Rydberg blockade on a king's graph with vacancies (35 atoms), at detuning Δ = 4

35 atoms sit on a square grid of spacing 1 (dots are empty):
  1  2  3  4  5  .  6
  7  8  .  9 10 11 12
 13 14  . 15 16 17 18
 19 20 21 22 23  .  .
 24  . 25 26  . 27 28
  . 29 30  . 31 32  .
  . 33 34  .  . 35  .
A radius of 1.6 blockades 82 pairs. No such pair may be doubly excited. In units of half the Rabi frequency, H = −Σ σˣᵢ − Δk on the allowed configurations, where k counts excited atoms and Δ = 4. Bound the lowest energy E₀.

Bounds, including those on Hψ/ψ, ⟨k⟩ and the cliques' levels, are rounded outwards (lower ones down, upper ones up). Widths come from the printed bounds.

Keeping the blockade only inside the cliques {1,2,7,8}, {3}, {4,5,9,10}, {6}, {11,12,17,18}, {13,14,19,20}, {15,16,22,23}, {21,25,26}, {24}, {27,28}, {29,30,33,34}, {31,32,35} enlarges the space, which can only lower the energy. Each clique is then a superatom whose drive grows as √size, with lowest level −(4 + √(16 + 4×4))/2 > −4.829, −(4 + √(16 + 4×3))/2 > −4.646, −(4 + √(16 + 4×2))/2 > −4.45 and −(4 + √(16 + 4×1))/2 > −4.237, so E₀ ≥ −6×4.829 − 2×4.646 − 4.45 − 3×4.237 = −55.427.

Off-diagonal elements are ≤ 0, so E₀ ≥ min Hψ/ψ for any ψ > 0 (Barta). The N(k) configurations with k excitations leave at most F(k) atoms free to be excited. Take ψ = 1.4ᵏ. Then Hψ/ψ (last column) is lowest for an excited set that leaves the most free:
k | N | such a set | its free atoms | F | −k/1.4 − 4k − 1.4F ≥
0 | 1 | {} | {1…35} | 35 | −49
1 | 35 | {6} | {1…5,7,8,9,10,13…35} | 32 | −49.52
2 | 513 | {6,18} | {1…5,7,8,9,10,13,14,15,16,19…35} | 30 | −51.43
3 | 4124 | {6,18,28} | {1…5,7,8,9,10,13,14,15,16,19…26,29,30,31,33,34,35} | 27 | −51.95
4 | 20,014 | {6,18,28,35} | {1…5,7,8,9,10,13,14,15,16,19…26,29,30,33,34} | 25 | −53.86
5 | 60,888 | {1,3,5,6,18} | {13,14,15,16,19…35} | 21 | −52.98
6 | 117,075 | {1,3,5,6,18,28} | {13,14,15,16,19…26,29,30,31,33,34,35} | 18 | −53.49
7 | 140,887 | {1,3,5,6,18,28,35} | {13,14,15,16,19…26,29,30,33,34} | 16 | −55.4
8 | 104,114 | {1,3,5,6,13,18,24,28} | {15,16,21,22,23,25,26,30,31,33,34,35} | 12 | −54.52
9 | 46,336 | {1,3,5,6,13,18,24,28,35} | {15,16,21,22,23,25,26,30,33,34} | 10 | −56.43
10 | 12,020 | {1,3,5,6,13,18,24,28,33,35} | {15,16,21,22,23,25,26} | 7 | −56.95
11 | 1676 | {1,3,5,6,13,16,18,21,24,27,35} | {30,33,34} | 3 | −56.06
12 | 97 | {1,3,5,6,13,15,17,24,25,27,33,35} | {} | 0 | −56.58
So this ψ gives E₀ ≥ −56.95. From above, ψ = 5.5ᵏ weights the rows by N×30.25ᵏ, mostly k = 9 (1.0%), k = 10 (7.8%), k = 11 (33.1%) and k = 12 (58.0%). The unrounded weights give ⟨k⟩ ≥ 11.478, so E₀ ≤ −(4 + 2/5.5)⟨k⟩ ≤ −50.08.

Now let ψ be any function of k. Barta gives E₀ ≥ −56.37 if every ratio r(k) = ψ(k+1)/ψ(k) has F(k)r(k) ≤ 56.37 − 4k − k/r(k−1). Rounding each down:
  r(0) = 56.37/35 → 1.61
  r(1) = (56.37 − 4 − 1/1.61)/32 → 1.617
  r(2) = (56.37 − 8 − 2/1.617)/30 → 1.571
  r(3) = (56.37 − 12 − 3/1.571)/27 → 1.572
  r(4) = (56.37 − 16 − 4/1.572)/25 → 1.513
  r(5) = (56.37 − 20 − 5/1.513)/21 → 1.574
  r(6) = (56.37 − 24 − 6/1.574)/18 → 1.586
  r(7) = (56.37 − 28 − 7/1.586)/16 → 1.497
  r(8) = (56.37 − 32 − 8/1.497)/12 → 1.585
  r(9) = (56.37 − 36 − 9/1.585)/10 → 1.469
  r(10) = (56.37 − 40 − 10/1.469)/7 → 1.366
  r(11) = (56.37 − 44 − 11/1.366)/3 → 1.439
and finally 56.37 − 48 − 12/1.439 ≈ 0.031 ≥ 0. This is a tridiagonal eigenproblem with squared off-diagonals (k+1)F(k) = 35, 64, 90, 108, 125, 126, 126, 128, 108, 100, 77, 36. Rayleigh's upper bound replaces F(k) by its mean (k+1)N(k+1)/N(k), giving 35, 58.6, 72.4, 77.6, 76.1, 69.2, 59.0, 47.3, 36.0, 25.9, 16.9, 8.33.

Barta's and Rayleigh's bounds, each optimized separately, with parameters counted after symmetry and widths relative to the 4.1416 that driving provably gains below −48:
  ψ(k), from the two tridiagonal eigenvalues (12 parameters): [−56.3637, −50.1011], 151%
  a factor per excited atom (34 parameters, 12 s): [−53.4181, −52.0523], 33%
  × a function of k (45 parameters, 18 s): [−53.2602, −52.0526], 29%
  eigenvector (all 507,780 configurations, 9 s): [−52.1417, −52.1416]

Eigenvectors also give E₀ ≥ −49.3758 at Δ = 3.75 and −54.9301 at 4.25. By concavity in Δ, the ground state's ⟨k⟩ lies between 4(52.1416 − 49.3758) = 11.0632 and 4(54.9301 − 52.1416) = 11.154. So a measurement finds one of the 97 maximum independent sets with probability ≥ ⟨k⟩ − 11 ≥ 0.0632 (numerically 0.40).